Lowest level of a nonomino with attractive walls

A B · ·
· C · ·
D E F G
H I · ·

In the union of these 9 unit squares, a particle has the energy ∫|∇ψ|² + ∮αψ², so that ∂ψ/∂n + αψ = 0 on the boundary. Here α = −2 on every wall. Bound the lowest eigenvalue λ, in the continuum. How does λ respond to a change of one wall?

Bounds are rounded outwards (lower ones down, upper ones up). Gaps come from the printed bounds.

A constant ψ gives λ ≤ (−2×18)/9 = −4. Along a straight run of squares, the energy per unit probability is at least the lowest level of an interval with the same length and end coefficients.

direction | runs | length | α at the ends | level ≥
along x | AB, HI | 2 | −2, −2 | −4.2657
along x | C | 1 | −2, −2 | −5.7570
along x | DEFG | 4 | −2, −2 | −4.0054
along y | A, F, G | 1 | −2, −2 | −5.7570
along y | BCEI | 4 | −2, −2 | −4.0054
along y | DH | 2 | −2, −2 | −4.2657

No square's two runs are cheaper than A's, so slicing gives λ ≥ −10.0227.

From above, try a piecewise bilinear ψ with these corner values:

 0  0  0  ·  ·
 0  0  0  ·  ·
 0  0  0  2 17
 0  0  0  2 17
 0  0  0  ·  ·

Summed over A to I, ∫|∇ψ|² = (0 + 0 + 0 + 0 + 0 + 24 + 1350 + 0 + 0)/6 = 229 and ∫ψ² = (0 + 0 + 0 + 0 + 0 + 48 + 3924 + 0 + 0)/36 = 331/3. The integral of ψ² is 1529/3 where α = −2. So λ ≤ −2371/331 ≤ −7.163.

Hersch's method gives each shared edge its own number p, and adds p∫ψ² over that edge to the energy on one side and −p∫ψ² on the other, which changes nothing in total. Each square then separates into intervals with these Robin coefficients at their ends (α at walls), and λ is at least the lowest square's level. The table gives each interval's two coefficients and its ground state, with rounded constants and coordinates measured within the square, and adds up the exact levels, each rounded down.

square | x ends: ground state | y ends: ground state | level ≥
A | (−2, 2): exp(−2x) | (−2, −2): cosh(2.40y − 1.2) | −4.0000 − 5.7570 = −9.7570
B | (−2, −2): cosh(2.40x − 1.2) | (2, −2): exp(2y) | −5.7570 − 4.0000 = −9.7570
C | (−2, −2): cosh(2.40x − 1.2) | (2.3, −2): sinh(1.99y + 1.3) | −5.7570 − 3.9791 = −9.7361
D | (−2, −1.9): cosh(2.36(1−x) − 1.1) | (1.4, −2): cosh(2.01y + 0.86) | −5.5696 − 4.0517 = −9.6213
E | (1.9, −2): cosh(2.00x + 1.8) | (1.9, −2.3): cosh(2.30y + 1.2) | −4.0077 − 5.3104 = −9.3181
F | (2, −2): exp(2x) | (−2, −2): cosh(2.40y − 1.2) | −4.0000 − 5.7570 = −9.7570
G | (2, −2): exp(2x) | (−2, −2): cosh(2.40y − 1.2) | −4.0000 − 5.7570 = −9.7570
H | (−2, −1.2): cosh(2.18(1−x) − 0.62) | (−2, −1.4): cosh(2.22(1−y) − 0.74) | −4.7651 − 4.9278 = −9.6929
I | (1.2, −2): cosh(2.02x + 0.68) | (−2, −1.9): cosh(2.36(1−y) − 1.1) | −4.0726 − 5.5696 = −9.6422

Hence λ ≥ −9.7570, set by A, B, F and G. Subdividing tightens this. Each row below uses the optimal p on its grid for the lower bound, and Rayleigh–Ritz with piecewise biquadratic functions for the upper one. Graded parts grow as 1:3:5:… from both ends.

parts per side | numbers p | functions | lower | upper | gap/(−upper) | time
1 | 9 | 55 | −9.7569 | −9.6854 | 0.74% | 8 ms
2 equal | 54 | 181 | −9.7554 | −9.7453 | 0.10% | 20 ms
4 graded | 252 | 649 | −9.7552 | −9.7535 | 0.017% | 50 ms
8 graded | 1080 | 2449 | −9.75513 | −9.75499 | 0.0014% | 0.1 s
16 graded | 4464 | 9505 | −9.755112 | −9.755098 | 0.00014% | 0.6 s

With a single wall changed, the same two methods give these enclosures of λ, for seven of the twelve walls.

wall | α | lower | upper
top of FG | −2 → 0 | −9.725 | −9.723
bottom of HI | −2 → 0 | −9.756 | −9.755
top of AB | −2 → 0 | −9.756 | −9.755
bottom of FG | −2 → 0 | −9.725 | −9.723
left of C | −2 → 0 | −9.756 | −9.755
top of D | −2 → 0 | −9.756 | −9.755
right of I | −2 → 0 | −9.755 | −9.754